A wire network of eight cells at flux 1/3 per square

· · 1 · ·
· 2 3 4 5
6 7 8 4 ·

Equal digits mark the unit squares of one cell, and thin wires follow the cells' outlines. With f = 1/3 flux quanta per square, bound the lowest eigenvalue λ of (−i d/ds − a)², where a is the vector potential along a wire and junctions are Kirchhoff. In a superconductor, λ sets the Little–Parks shift of Tc.

Bounds are rounded outwards (lower ones down, upper ones up). Percentages come from the printed bounds.

From the picture's lower left corner, the junctions are at A(2, 2), B(3, 2), C(4, 2), D(1, 1), E(2, 1), F(3, 1), G(4, 1), H(1, 0), I(2, 0), J(3, 0). A ring of length P whose flux is δ from an integer costs at least (2πδ/P)². Share out each wire's kinetic energy among rings:

cells enclosed | wires | P | flux | level | share | share×level ≥
1 | AB AB′ | 4 | 1/3 | π²/36 | 1/2 | 0.1370
2 | AD AE DE | 4 | 1/3 | π²/36 | 1/2 | 0.1370
4 | BC BF CG FJ GJ | 6 | 2/3 | π²/81 | 2/3 | 0.0812
5 | CG CG′ | 4 | 1/3 | π²/36 | 1/3 | 0.0913
6 | DH DH′ | 4 | 1/3 | π²/36 | 1/2 | 0.1370
7 | DE DH EI HI | 4 | 1/3 | π²/36 | 1/3 | 0.0913
8 | EF EI FJ IJ | 4 | 1/3 | π²/36 | 1/3 | 0.0913
4, 5, 8 | BC BF CG′ EF EI GJ IJ | 10 | 4/3 | π²/225 | 1/6 | 0.0073
4, 5, 7, 8 | BC BF CG′ DE DH EF GJ HI IJ | 12 | 5/3 | π²/324 | 1/6 | 0.0050

No wire's shares may exceed 1 in all, and each wire collects share×level from every ring through it. The phase θ is for later.

wire | cells beside it | ℓ | θ = 2πf∫x dy | share used | cost per probability
AB | 1, 3 | 1 | 0 | 1/2 | 0.1370
AB′ | 1 | 3 | −2π/3 | 1/2 | 0.1370
AD | 2 | 2 | −2π/3 | 1/2 | 0.1370
AE | 2, 3 | 1 | −4π/3 | 1/2 | 0.1370
BC | 4 | 1 | 0 | 1 | 0.0812 + 0.0073 + 0.0050 = 0.0935
BF | 3, 4 | 1 | −2π | 1 | 0.0812 + 0.0073 + 0.0050 = 0.0935
CG | 4, 5 | 1 | −8π/3 | 1 | 0.0812 + 0.0913 = 0.1725
CG′ | 5 | 3 | −10π/3 | 2/3 | 0.0913 + 0.0073 + 0.0050 = 0.1036
DE | 2, 7 | 1 | 0 | 1 | 0.1370 + 0.0913 + 0.0050 = 0.2333
DH | 6, 7 | 1 | −2π/3 | 1 | 0.1370 + 0.0913 + 0.0050 = 0.2333
DH′ | 6 | 3 | 0 | 1/2 | 0.1370
EF | 3, 8 | 1 | 0 | 2/3 | 0.0913 + 0.0073 + 0.0050 = 0.1036
EI | 7, 8 | 1 | −4π/3 | 5/6 | 0.0913 + 0.0913 + 0.0073 = 0.1899
FJ | 4, 8 | 1 | −2π | 1 | 0.0812 + 0.0913 = 0.1725
GJ | 4 | 2 | −8π/3 | 1 | 0.0812 + 0.0073 + 0.0050 = 0.0935
HI | 7 | 1 | 0 | 1/2 | 0.0913 + 0.0050 = 0.0963
IJ | 8 | 1 | 0 | 2/3 | 0.0913 + 0.0073 + 0.0050 = 0.1036

The cheapest wire bounds the whole, so λ ≥ 0.0935, set by BC, BF and GJ. From above, London's trial state has constant modulus. If its phase winds (0, 0, 0, 1, 0, 0, 1, 0) times around the cells, its loop currents 2πj obey Kirchhoff's equations, with lengths as resistances and winding − flux as the source:

4j₁ − j₃ = −1/3
4j₂ − j₃ − j₇ = −1/3
−j₁ − j₂ + 4j₃ − j₄ − j₈ = −1/3
−j₃ + 6j₄ − j₅ − j₈ = 1 − 2/3
−j₄ + 4j₅ = −1/3
4j₆ − j₇ = −1/3
−j₂ − j₆ + 4j₇ − j₈ = 1 − 1/3
−j₃ − j₄ − j₇ + 4j₈ = −1/3

Thus j ≈ (−0.1245, −0.0988, −0.1646, −0.0024, −0.0839, −0.0577, 0.1027, −0.0994), and Σj×(right side) ≈ 0.2773. Times 4π², over the total length 25, this gives λ ≤ 0.4379. The windings (0, 0, 1, 1, 0, 0, 0, 0) give the next-lowest value, 0.4585.

Solving on each wire gives an exact count. The levels below k² number Σ⌊kℓ/π⌋ plus the negative pivots of the Hermitian matrix with diagonal Σ cot kℓ and off-diagonals −Σexp(iθ)/sin kℓ.

Here every kℓ is below π, so only the pivots count.

k | pivots, A to J | count
0.542 | 3.80, 4.18, 2.37, 3.38, 4.56, 3.28, 0.820, 2.25, 2.97, 0.0013 | 0
0.5421 | 3.79, 4.18, 2.37, 3.37, 4.56, 3.28, 0.818, 2.24, 2.97, −0.0020 | 1

The count gives 0.29376 ≤ λ ≤ 0.29388. The rings reach 32% of that upper bound, and London's exceeds it by 49%.

The three methods at this and other fields:

flux f | rings' bound, best shares | λ | London's bound | windings
1/20 | 0.0145 | 0.0230 to 0.0231 | 0.0233 | (0, 0, 0, 0, 0, 0, 0, 0)
1/10 | 0.0560 | 0.0901 to 0.0902 | 0.0930 | (0, 0, 0, 0, 0, 0, 0, 0)
1/5 | 0.0986 | 0.196 to 0.197 | 0.251 | (0, 0, 0, 1, 0, 0, 0, 0)
3/10 | 0.135 | 0.270 to 0.271 | 0.393 | (0, 0, 0, 1, 0, 0, 1, 0)
1/3 | 0.0978 | 0.29376 to 0.29388 | 0.438 | (0, 0, 0, 1, 0, 0, 1, 0)
2/5 | 0.0822 | 0.324 to 0.325 | 0.428 | (0, 0, 1, 1, 0, 0, 1, 0)
1/2 | 0.154 | 0.368 to 0.369 | 0.513 | (0, 0, 1, 1, 1, 0, 1, 0)